A rotating quantum dot: 7 electrons (5 up, 2 down) with angular momentum 14 at coupling 1/2

In the 2D continuum and in oscillator units, 7 electrons (5 up, 2 down) have H = Σ (pᵢ² + rᵢ²)/2 + Σ 1/(2rᵢⱼ), with 21 pairs. Bound the lowest energy E with total angular momentum 14.

Final and intermediate bounds are rounded outwards (lower ones down, upper ones up), with their coefficients rounded in the safe direction. Gaps come from the printed bounds.

1. No repulsion. Angular momentum 14 takes at least 14 quanta, so E ≥ 14 + 7 = 21.

2. A tangent. 1/r is convex in r², so 1/r ≥ 3/(2d) − r²/(2d³) for any d > 0, which leaves a solvable oscillator. The sum of rᵢⱼ² is the particle number times the sum of squared distances from the centre of mass, so only the relative modes soften, to a frequency Ω. Here Ω² = 1 − 3.5/d³ and the constant is 15.75/d. The 14 quanta cost 1 each in the centre of mass and Ω < 1 otherwise, so with zero-point motion the oscillators give at least 1 + 20Ω. At and near the optimized d:
d = 2.4: Ω = √(1 − 3.5/2.4³) ≥ 0.8641 and E ≥ 1 + 20·0.8641 + 15.75/2.4 ≥ 24.844
d = 2.7: Ω = √(1 − 3.5/2.7³) ≥ 0.9067 and E ≥ 1 + 20·0.9067 + 15.75/2.7 ≥ 24.967
d = 3.4: Ω = √(1 − 3.5/3.4³) ≥ 0.9544 and E ≥ 1 + 20·0.9544 + 15.75/3.4 ≥ 24.720

3. A determinant. Fill the unit oscillator's orbitals, labelled by right and left circular quanta: (0,0) (1,0) (2,0) (3,0) (4,0) for spin up; (1,0) (3,0) for spin down. The pair distribution follows from the form factors ⟨a|e^(ik·r)|b⟩, quoted without e^(−x/2), where x = k²/2. Each mode contributes the Laguerre polynomial Lₙ(y) on the diagonal, and the squared modulus (m!/n!)y^(n−m)[Lₘ^(n−m)(y)]² between m < n quanta, with y = x/2. The squared form factors between different orbitals are x/2 for (0,0)(1,0); x²/8 for (0,0)(2,0); x³/48 for (0,0)(3,0); x⁴/384 for (0,0)(4,0); x − x²/2 + x³/16 for (1,0)(2,0); 3x²/8 − x³/8 + x⁴/96 for (1,0)(3,0); x³/12 − x⁴/48 + x⁵/768 for (1,0)(4,0); 3x/2 − 3x²/2 + x³/2 − x⁴/16 + x⁵/384 for (2,0)(3,0); 3x²/4 − x³/2 + 11x⁴/96 − x⁵/96 + x⁶/3072 for (2,0)(4,0); 2x − 3x² + 13x³/8 − 19x⁴/48 + 3x⁵/64 − x⁶/384 + x⁷/18432 for (3,0)(4,0).
The diagonal form factors sum to 7 − 7x + 13x²/8 − x³/8 + x⁴/384, whose square is 49 − 98x + 287x²/4 − 49x³/2 + 425x⁴/96 − 85x⁵/192 + 37x⁶/1536 − x⁷/1536 + x⁸/147456.
Exchange removes the sum of all squared moduli, 5 + 5x²/2 − 5x³/4 + 5x⁴/12 − 9x⁵/128 + 31x⁶/4608 − x⁷/3072 + x⁸/147456 (spin up) and 2 − 4x + 4x² − 17x³/12 + 43x⁴/192 − x⁵/64 + x⁶/2304 (spin down).
Halving the rest, Σ⟨e^(ik·rᵢⱼ)⟩ = (21 − 47x + 261x²/8 − 131x³/12 + 727x⁴/384 − 137x⁵/768 + 13x⁶/1536 − x⁷/6144)e^(−x). By Fourier transformation, xʲe^(−x) adds to ⟨rˢ⟩ the Gaussian's value times (−s/2)(1 − s/2)…(j − 1 − s/2).
In Σ⟨1/rᵢⱼ⟩ the powers of x count as 1, 1/2, 3/4, 15/8, … times √(π/2), which gives (21 − 47/2 + 783/32 − 655/32 + 25445/2048 − 43155/8192 + 45045/32768 − 45045/262144)·√(π/2) ≤ 12.357.
Its centre of mass isn't in the ground state, so the determinant is kept whole, with the oscillator energy 21, half of it kinetic.

4. The upper bound. Stretching that state by t gives ⟨H⟩ ≤ 21/(2t²) + 21t²/2 + 6.1785/t. At t = 1.07, E ≤ 26.967.

Result: 24.967 ≤ E ≤ 26.967. The gap is 33.5% of the trial energy's rise above step 1, 5.967.

The single tangent and the same determinant at other couplings, with gaps relative to the upper bound's rise above 21:
Coupling 0.1: 21.8092 ≤ 1 + 20·√(1 − 0.7/2.6³) + 3.15/2.6 ≤ E ≤ (21/2)(1.015² + 1/1.015²) + 1.2357/1.015 ≤ 22.2268, a gap of 34.0%
Coupling 0.3: 23.4038 ≤ 1 + 20·√(1 − 2.1/2.66³) + 9.45/2.66 ≤ E ≤ (21/2)(1.04² + 1/1.04²) + 3.7071/1.04 ≤ 24.6292, a gap of 33.8%
Coupling 0.75: 26.882 ≤ 1 + 20·√(1 − 5.25/2.8³) + 23.625/2.8 ≤ E ≤ (21/2)(1.1² + 1/1.1²) + 9.26775/1.1 ≤ 29.808, a gap of 33.2%
Coupling 1.25: 30.592 ≤ 1 + 20·√(1 − 8.75/2.9³) + 39.375/2.9 ≤ E ≤ (21/2)(1.17² + 1/1.17²) + 15.44625/1.17 ≤ 35.246, a gap of 32.7%
Coupling 2.5: 39.268 ≤ 1 + 20·√(1 − 17.5/3.16³) + 78.75/3.16 ≤ E ≤ (21/2)(1.3² + 1/1.3²) + 30.8925/1.3 ≤ 47.722, a gap of 31.6%

Second case. 7 electrons (4 up, 3 down) have H = Σ (pᵢ² + rᵢ²)/2 + Σ 1/(2rᵢⱼ), with 21 pairs.

1. No repulsion. As in the last case.

2. A tangent. As in the last case.

3. A determinant. Fill the unit oscillator's orbitals, labelled by right and left circular quanta: (1,0) (2,0) (3,0) (4,0) for spin up; (0,0) (1,0) (3,0) for spin down. The squared form factors between different orbitals are x − x²/2 + x³/16 for (1,0)(2,0); 3x²/8 − x³/8 + x⁴/96 for (1,0)(3,0); x³/12 − x⁴/48 + x⁵/768 for (1,0)(4,0); 3x/2 − 3x²/2 + x³/2 − x⁴/16 + x⁵/384 for (2,0)(3,0); 3x²/4 − x³/2 + 11x⁴/96 − x⁵/96 + x⁶/3072 for (2,0)(4,0); 2x − 3x² + 13x³/8 − 19x⁴/48 + 3x⁵/64 − x⁶/384 + x⁷/18432 for (3,0)(4,0); x/2 for (0,0)(1,0); x³/48 for (0,0)(3,0).
The diagonal form factors sum to 7 − 7x + 13x²/8 − x³/8 + x⁴/384, whose square is 49 − 98x + 287x²/4 − 49x³/2 + 425x⁴/96 − 85x⁵/192 + 37x⁶/1536 − x⁷/1536 + x⁸/147456.
Exchange removes the sum of all squared moduli, 4 − x + 9x²/4 − 31x³/24 + 79x⁴/192 − 9x⁵/128 + 31x⁶/4608 − x⁷/3072 + x⁸/147456 (spin up) and 3 − 3x + 4x² − 11x³/8 + 43x⁴/192 − x⁵/64 + x⁶/2304 (spin down).
Halving the rest, Σ⟨e^(ik·rᵢⱼ)⟩ = (21 − 47x + 131x²/4 − 131x³/12 + 91x⁴/48 − 137x⁵/768 + 13x⁶/1536 − x⁷/6144)e^(−x).
In Σ⟨1/rᵢⱼ⟩ the powers of x count as 1, 1/2, 3/4, 15/8, … times √(π/2), which gives (21 − 47/2 + 393/16 − 655/32 + 3185/256 − 43155/8192 + 45045/32768 − 45045/262144)·√(π/2) ≤ 12.496.
Its centre of mass isn't in the ground state, so the determinant is kept whole, with the oscillator energy 21, half of it kinetic.

4. The upper bound. Stretching that state by t gives ⟨H⟩ ≤ 21/(2t²) + 21t²/2 + 6.248/t. At t = 1.07, E ≤ 27.032.

Result: 24.967 ≤ E ≤ 27.032. The gap is 34.2% of the trial energy's rise above step 1, 6.032.

The single tangent and the same determinant at other couplings, with gaps relative to the upper bound's rise above 21:
Coupling 0.1: 21.8092 ≤ 1 + 20·√(1 − 0.7/2.6³) + 3.15/2.6 ≤ E ≤ (21/2)(1.015² + 1/1.015²) + 1.2496/1.015 ≤ 22.2405, a gap of 34.8%
Coupling 0.3: 23.4038 ≤ 1 + 20·√(1 − 2.1/2.66³) + 9.45/2.66 ≤ E ≤ (21/2)(1.04² + 1/1.04²) + 3.7488/1.04 ≤ 24.6693, a gap of 34.5%
Coupling 0.75: 26.882 ≤ 1 + 20·√(1 − 5.25/2.8³) + 23.625/2.8 ≤ E ≤ (21/2)(1.1² + 1/1.1²) + 9.372/1.1 ≤ 29.903, a gap of 33.9%
Coupling 1.25: 30.592 ≤ 1 + 20·√(1 − 8.75/2.9³) + 39.375/2.9 ≤ E ≤ (21/2)(1.17² + 1/1.17²) + 15.62/1.17 ≤ 35.395, a gap of 33.4%
Coupling 2.5: 39.268 ≤ 1 + 20·√(1 − 17.5/3.16³) + 78.75/3.16 ≤ E ≤ (21/2)(1.3² + 1/1.3²) + 31.24/1.3 ≤ 47.989, a gap of 32.3%

Those upper bounds use this case's own determinant. H doesn't involve spin, so every level of the more polarized first case also occurs here, and its upper bounds carry over. At coupling 1/2 that improves 27.032 to E ≤ 26.967.